The number of promoted electrons in the As²⁺ ion from energy bounds alone

As²⁺ is a free ion. Ĥ is the Coulomb Hamiltonian of 3 electrons in all 22 aug-cc-pVDZ orbitals outside a frozen core of 28 electrons, where Hartree–Fock (ROHF) fills 4s² 4p¹. Its rounded integrals define a finite-basis problem, not the continuum one. Energies are in mEh, with totals counted from E(ROHF) = −2233.155 Eh. The spin-averaged Fock levels are 4s −1360, 4p −788/−637, 5s −303, 5p −229/−226, 4d −225/−218/−215, 6p 109/115, 6s 115 and 5d 285/296/300. Percentages are uncertified weights of vectors in excitations i → a of the ROHF determinant (only the largest are listed).

ψ is the lowest of 461 ²B₁u states (in D₂h), and A is the number of promoted electrons, the total occupation of the orbitals that ROHF leaves empty. Operators are projected on these states. Enclose ⟨A⟩ in ψ from the concavity of the lowest energy of Ĥ + λA, using a sharp floor under the second level and these trial states, found anew at each λ in fixed orbitals: Ritz vectors in the Hartree–Fock determinant's Krylov spaces. Bounds are rounded outwards. Widths are taken from the printed bounds; other table entries, intermediate steps and diagnostics use unrounded values.

As exceptions, the worked example's bounds on ⟨A⟩, its δ, each λ* and ratios quoted in the text come from the printed numbers. The Ritz bound U is rounded up, and Temple's L down.

The ROHF value is 0. A's spectrum lies between A₋ = 0 and A₊ = 3. With ψ as a trial state, the lowest ²B₁u level of Ĥ + λA obeys E₀(λ) ≤ E₀(0) + λ⟨A⟩. So ⟨A⟩ is enclosed by a Ritz bound U ≥ E₀(0) and Temple's L = E − σ²/(β − E) ≤ E₀(±λ), where E and σ are a trial state's mean energy and spread. β is the second level (at λ = 0, 87% 4p → 5p) rounded down, and is proved by an untimed Cholesky factorization after lifting the lowest state. λ is in mEh.

Krylov 4 (4 functions) has U = −53.913. At λ = 50, L = −50.0467 − 13.477²/(590 + 50.0467) ≈ −50.331, so ⟨A⟩ ≥ (−50.331 + 53.913)/50 ≈ 0.071. At λ = −50, L = −58.5102 − 18.543²/(483 + 58.5102) ≈ −59.146, so ⟨A⟩ ≤ (−53.913 + 59.146)/50 ≈ 0.105.
λ | E | σ | β | L | ⟨A⟩
−200 | −79.780 | 34.3 | 284 | −83.022 | ≤ 0.146
−100 | −64.080 | 22.3 | 429 | −65.092 | ≤ 0.112
−50 | −58.510 | 18.5 | 483 | −59.146 | ≤ 0.105
−20 | −55.653 | 16.7 | 515 | −56.144 | ≤ 0.112
−10 | −54.768 | 16.2 | 526 | −55.219 | ≤ 0.131
0 | −53.913 | 15.7 | 537 | −54.330 | –
10 | −53.088 | 15.2 | 547 | −53.473 | ≥ 0.044
20 | −52.290 | 14.7 | 558 | −52.646 | ≥ 0.063
50 | −50.047 | 13.5 | 590 | −50.331 | ≥ 0.071
100 | −46.743 | 11.8 | 642 | −46.945 | ≥ 0.069
200 | −41.379 | 9.46 | 746 | −41.493 | ≥ 0.062

Summed over excited states, the uncertified curvature −E₀″(0) is χ = 2×0.172²/801 (29% 4s → 5s) + 2×0.170²/813 (44% 4s → 5s) + 2×0.208²/1042 (82% 4s → 4d) + 2×0.0980²/1472 (58% 4s → 5d) + … ≈ 0.000301. If the uncertainty δ = U − L(0) = 0.417 and χ stayed constant, ±λ would give a width of 2δ/λ + χλ, which is least, 0.032, at λ* = √(0.834/0.000301) ≈ 53. Of the actual 0.034, rounding aside, about 46% comes from curvature, 37% from the errors of L and the rest from the error of U. Upper bounds E cannot replace L: doing so at λ = ±5 would claim [0.08326, 0.08471], and miss the true 0.08507.

For each trial space, trying round λ in a range set by λ*, the excitation gap and A's spread, and with the width in units of 0.0851, the distance from ROHF's 0 to the uncertified true 0.0851:
trial | dimension | ms each | δ | λ* | best λ tried | lower | upper | width
ROHF | 1 | <0.1 | 130 | 930 | 2000, −200 | A₋ | 1.3 | 15
Krylov 2 | 2 | 0.3 | 20 | 360 | 500, −200 | 0.02 | 0.36 | 4.0
Krylov 4 | 4 | 0.5 | 0.42 | 53 | ±50 | 0.071 | 0.105 | 0.40
Krylov 6 | 6 | 0.6 | 0.011 | 8.5 | ±10 | 0.0825 | 0.0878 | 0.062
Krylov 8 | 8 | 0.8 | 0.00015 | 1.0 | ±1 | 0.08476 | 0.08538 | 0.0073

From Krylov 4 to Krylov 8, δ shrinks 2800-fold and the width 55-fold. The largest changes of occupation from ROHF are 4s −0.073, 4p +0.043, 4d +0.012, 6p +0.005 and 5d +0.010 (uncertified).